Error bounds on the inverse-distance sum at N in NCl⁻

NCl⁻ has a bond of 1.79 Å, with z pointing from N to Cl. Ĥ is the Coulomb Hamiltonian of 9 electrons (16 more are frozen) in 6 orbitals: 2π⁴ 7σ² 3π³ of Hartree–Fock (ROHF) in aug-cc-pVDZ, and the virtual combination with the largest summed exchange integrals with them. Its rounded integrals define a finite-basis problem, not the continuum one. Energies are in mEh, with totals counted from E(ROHF) = −513.858 Eh. The spin-averaged Fock levels are 2π −261/−242, 7σ −240 (57% on Cl), 3π −91/117 and 8σ 681 (68% on N). Percentages are uncertified weights of orbitals on atoms and, below, of vectors in excitations i → a of the ROHF determinant (only the largest are listed).

ψ is the lowest of 18 ²B₂ states (in C₂v), and A is the inverse-distance sum at N, Σ1/r over the active electrons, with r measured from the N nucleus (in a₀⁻¹). Operators are projected on these states. Enclose ⟨A⟩ in ψ from the means E, a and standard deviations σ, Δ of Ĥ, A in trial states φ: Ritz vectors in the Hartree–Fock determinant's Krylov spaces. A sharp floor under the second level may be used. Bounds are rounded outwards. Widths are taken from the printed bounds; other table entries, intermediate steps and diagnostics use unrounded values.

As an exception, ratios quoted in the text come from the printed numbers. Bounds on sin θ and the margin after ± are rounded up, and the worst-case cos θ down.

The one-electron matrix of A has the rounded eigenvalues 0.268, 0.27, 0.376, 0.852, 0.901, 1.023. Filling the unrounded ones from either end with 5 up spins and 4 down spins gives A₋ = 4.43 ≤ A ≤ A₊ = 6.58. Shell by shell, ROHF gives 4×0.3408 (2π) + 2×0.5567 (7σ) + 3×0.7772 (3π) ≈ 4.808. The determinant's Δ² = 2×0.290² (7σ → 8σ) + 0.0976² (2π → 3π) ≈ 0.422², and its σ² = 150² is 82% 7σ² → 8σ² and 13% 2π 7σ → 3π 8σ. The second ²B₂ level (90% 2π → 3π), rounded down, is β = 304. A verified Cholesky factorization of Ĥ − β plus a rank-one term proves that only ψ lies below it (this step needs the whole matrix, and is not timed below).

Write ψ = φ cos θ + χ sin θ, with χ ⊥ φ. Any admixture of levels above β adds to the spread of φ's energy, so (Temple, Eckart) tan θ ≤ σ/(β − E), which for Krylov 2 is 29.49/(304 + 17.3): at worst, sin θ = 0.0915 and cos θ = 0.9958. If B ⪰ 0 has mean b in φ, Cauchy–Schwarz gives ⟨B⟩ ≥ ⟨ψ|B|φ⟩²/b ≥ (b cos θ − Δ sin θ)²/b for a positive bracket (Weinhold). Here a = 4.816 and Δ = 0.3779. For B = A − 4.43 the bracket is 0.386×0.9958 − 0.3779×0.0915 = 0.350, so ⟨A⟩ ≥ 4.43 + 0.350²/0.386 ≈ 4.74. For B = 6.58 − A the bracket is 1.764×0.9958 − 0.3779×0.0915 = 1.722, so ⟨A⟩ ≤ 6.58 − 1.722²/1.764 ≈ 4.90. Without Δ, the bound a ± (A₊ − A₋) sin θ = 4.816 ± 0.197 is 2.5 times as wide.

The same steps for each trial state, with the milliseconds taken to find it, give:
φ | dimension | ms | E | σ | a | Δ | sin θ ≤ | lower | upper
ROHF | 1 | <0.1 | 0.0 | 150 | 4.808 | 0.422 | 0.442 | 4.49 | 5.47
Krylov 2 | 2 | 0.3 | −17.3 | 29.5 | 4.816 | 0.378 | 0.0915 | 4.74 | 4.90
Krylov 4 | 4 | 0.7 | −18.1 | 5.92 | 4.832 | 0.380 | 0.0184 | 4.818 | 4.847
Krylov 6 | 6 | 0.8 | −18.1 | 2.37 | 4.832 | 0.380 | 0.00735 | 4.826 | 4.838
Krylov 8 | 8 | 1 | −18.1 | 0.182 | 4.83174 | 0.380 | 0.000567 | 4.83130 | 4.83217

The ROHF value, 4.808433, is first excluded by Krylov 4, and Krylov 8 proves that correlation in this space raises ⟨A⟩ by 0.02286 to 0.02374 a₀⁻¹. The width at Krylov 8 is 3.7% of 0.0234, the distance from ROHF's 4.8084 to the uncertified true 4.8318.

Diagonalization (uncertified) gives E₀ = −18.14 and ⟨A⟩ = 4.831787, and locates the slack. For some of the trial states, the table compares the bound on sin θ that an exact E₀ would allow with the true value, and then shows what the error χ is made of and how much it changes ⟨A⟩:
φ | E − E₀ | Eckart's √((E − E₀)/(β − E₀)) | true sin θ | χ | unsigned cosine of χ and (A − a)φ | linear term, sin 2θ ⟨χ, Aφ⟩ | ⟨A⟩ − a
Krylov 2 | 0.84 | 0.052 | 0.037 | 80% singles | 0.54 | 0.015 | 0.015
Krylov 4 | 0.053 | 0.013 | 0.011 | 91% singles | 0.044 | −0.00037 | −0.00032
Krylov 6 | 0.0049 | 0.0040 | 0.0027 | 64% singles | 0.25 | −0.00051 | −0.00051
Krylov 8 | 4.4×10⁻⁵ | 0.00038 | 0.00026 | 80% singles | 0.26 | 5.1×10⁻⁵ | 5.1×10⁻⁵

At Krylov 4, the bound on sin θ is 1.7 times the truth: it allows for an error only 322 above E₀, while the root-mean-square excitation is 524.

With Krylov 8's sin θ ≤ 0.000567, other observables are bounded too:
observable | range | ROHF | a | Δ | lower | upper
electron repulsion, Σ1/r_ij over pairs of the 9 active electrons (in Eh) | [13.31, 15.85] | 13.3582 | 13.33922 | 0.119 | 13.33908 | 13.33937
spatial extent, Σr² over the 9 active electrons, about the centre of nuclear charge (in a₀²) | [59.2, 71.4] | 66.0243 | 66.0463 | 2.09 | 66.0438 | 66.0487